A Schur complement for Rydberg atoms with blockade on a graph of five sites and seven bonds

The bonds ⟨ij⟩ are 1–2, 1–3, 1–4, 2–5, 3–4, 3–5, 4–5. Each atom is 0 or 1 (excited, at energy δ), and bonded atoms are never both excited. Each allowed flip has amplitude −g. Enclose the lowest eigenvalue E₀ for
  (a) g = 1; δ = 2
  (b) g = 1; δ = 4
  (c) g = 1 on sites 1, 5 and 2 elsewhere; δ = 1 on site 2 and −4 elsewhere

Bounds, including intermediate ones, are rounded outwards (lower ones down, upper ones up). Percentages come from the rounded numbers as printed.

(a) No off-diagonal element is positive, so by Perron–Frobenius some ground state is nonnegative and has every symmetry. Up to the site permutations (1 5) and (3 4), the amplitudes (with their weights) are ψ₁ on 00000 (1), ψ₂ on 10000 (2), ψ₃ on 01000 (1), ψ₄ on 00100 (2), ψ₅ on 10001 (1), ψ₆ on 01100 (2). The weight w counts the configurations that share an amplitude. H is symmetric for the squared norm Σ wψ², and ⟨H⟩ = Σ wψ(Hψ)/Σ wψ². On the amplitudes, H acts as
  (Hψ)₁ = −2ψ₂ − ψ₃ − 2ψ₄
  (Hψ)₂ = −ψ₁ + 2ψ₂ − ψ₅
  (Hψ)₃ = −ψ₁ + 2ψ₃ − 2ψ₆
  (Hψ)₄ = −ψ₁ + 2ψ₄ − ψ₆
  (Hψ)₅ = −2ψ₂ + 4ψ₅
  (Hψ)₆ = −ψ₃ − ψ₄ + 4ψ₆

Single out ψ₁, which has the lowest diagonal entry. Call its index a, and write Hₐₖ for the coefficient of ψₖ in (Hψ)ₐ. The block Q of the other amplitudes has no positive off-diagonal element. So for any positive vector u, it exceeds the diagonal matrix of the ratios dₖ = (Qu)ₖ/uₖ by a sum of squares. Eliminating those amplitudes then proves H ≥ E, if E is below every dₖ and Σₖ HₐₖHₖₐ/(dₖ − E) ≤ Hₐₐ − E. With u = (1, …, 1) the ratios are 1, 0, 1, 2, 2, and E = −1.91 passes:
  2/(1 + 1.91) + 1/(0 + 1.91) + 2/(1 + 1.91) ≤ 1.8982 ≤ 1.91.

With u = (4, 5, 4, 2, 2) the ratios are 3/2, 6/5, 3/2, 0, −1/2, and E = −1.64 passes:
  2/(3/2 + 1.64) + 1/(6/5 + 1.64) + 2/(3/2 + 1.64) ≤ 1.6260 ≤ 1.64.

For an upper bound, ψ = (25, 8, 9, 8, 3, 3) has Hψ = (−41, −12, −13, −12, −4, −5) and ⟨H⟩ = (−1025 − 192 − 117 − 192 − 12 − 30)/(625 + 128 + 81 + 128 + 9 + 18) = −1568/989 ≤ −1.5854. Second-order perturbation theory, Hₐₐ − Σₖ HₐₖHₖₐ/(Hₖₖ − Hₐₐ), gives −1 − 1/2 − 1 = −2.5, provably too low.

Hence −1.64 ≤ E₀ ≤ −1.5854, a gap of 3.4% of the trial energy's depth below the best unsymmetrized configuration (at 0). Numerically (uncertified) E₀ ≈ −1.5868, so the lower bound has 97% of the slack.

(b) Now
  (Hψ)₁ = −2ψ₂ − ψ₃ − 2ψ₄
  (Hψ)₂ = −ψ₁ + 4ψ₂ − ψ₅
  (Hψ)₃ = −ψ₁ + 4ψ₃ − 2ψ₆
  (Hψ)₄ = −ψ₁ + 4ψ₄ − ψ₆
  (Hψ)₅ = −2ψ₂ + 8ψ₅
  (Hψ)₆ = −ψ₃ − ψ₄ + 8ψ₆

Single out ψ₁. With u = (1, …, 1) the ratios are 3, 2, 3, 6, 6, and E = −1.25 passes:
  2/(3 + 1.25) + 1/(2 + 1.25) + 2/(3 + 1.25) ≤ 1.2489 ≤ 1.25.

With u = (2, 3, 2, 1, 1) the ratios are 7/2, 10/3, 7/2, 4, 3, and E = −1.1 passes:
  2/(7/2 + 1.1) + 1/(10/3 + 1.1) + 2/(7/2 + 1.1) ≤ 1.0952 ≤ 1.1.

For an upper bound, ψ = (19, 4, 4, 4, 1, 1) has Hψ = (−20, −4, −5, −4, 0, 0) and ⟨H⟩ = (−380 − 32 − 20 − 32)/(361 + 32 + 16 + 32 + 1 + 2) = −116/111 ≤ −1.0450. Second-order perturbation theory gives −1/2 − 1/4 − 1/2 = −1.25, provably too low.

Hence −1.1 ≤ E₀ ≤ −1.0450, a gap of 5.3% of the trial energy's depth below the best unsymmetrized configuration (at 0). Numerically E₀ ≈ −1.0462, so the lower bound has 98% of the slack.

(c) Now
  (Hψ)₁ = −2ψ₂ − 2ψ₃ − 4ψ₄
  (Hψ)₂ = −ψ₁ − 4ψ₂ − ψ₅
  (Hψ)₃ = −2ψ₁ + ψ₃ − 4ψ₆
  (Hψ)₄ = −2ψ₁ − 4ψ₄ − 2ψ₆
  (Hψ)₅ = −2ψ₂ − 8ψ₅
  (Hψ)₆ = −2ψ₃ − 2ψ₄ − 3ψ₆

Single out ψ₅. With u = (1, …, 1) the ratios are −8, −5, −5, −8, −7, and E = −8.57 passes:
  2/(−5 + 8.57) ≤ 0.5603 ≤ −8 + 8.57 = 0.57.

With u = (4, 8, 2, 3, 2) the ratios are −8, −9/2, −7, −8, −8, and E = −8.5 passes:
  2/(−9/2 + 8.5) ≤ 0.5000 ≤ −8 + 8.5 = 0.5.

For an upper bound, ψ = (3, 7, 1, 2, 28, 1) has Hψ = (−24, −59, −9, −16, −238, −9) and ⟨H⟩ = (−72 − 826 − 9 − 64 − 6664 − 18)/(9 + 98 + 1 + 8 + 784 + 2) = −7653/902 ≤ −8.4844. Second-order perturbation theory gives −8 − 1/2 = −8.5, within the bounds.

Hence −8.5 ≤ E₀ ≤ −8.4844, a gap of 3.2% of the trial energy's depth below the best unsymmetrized configuration (at −8). Numerically E₀ ≈ −8.4862, so the lower bound has 88% of the slack.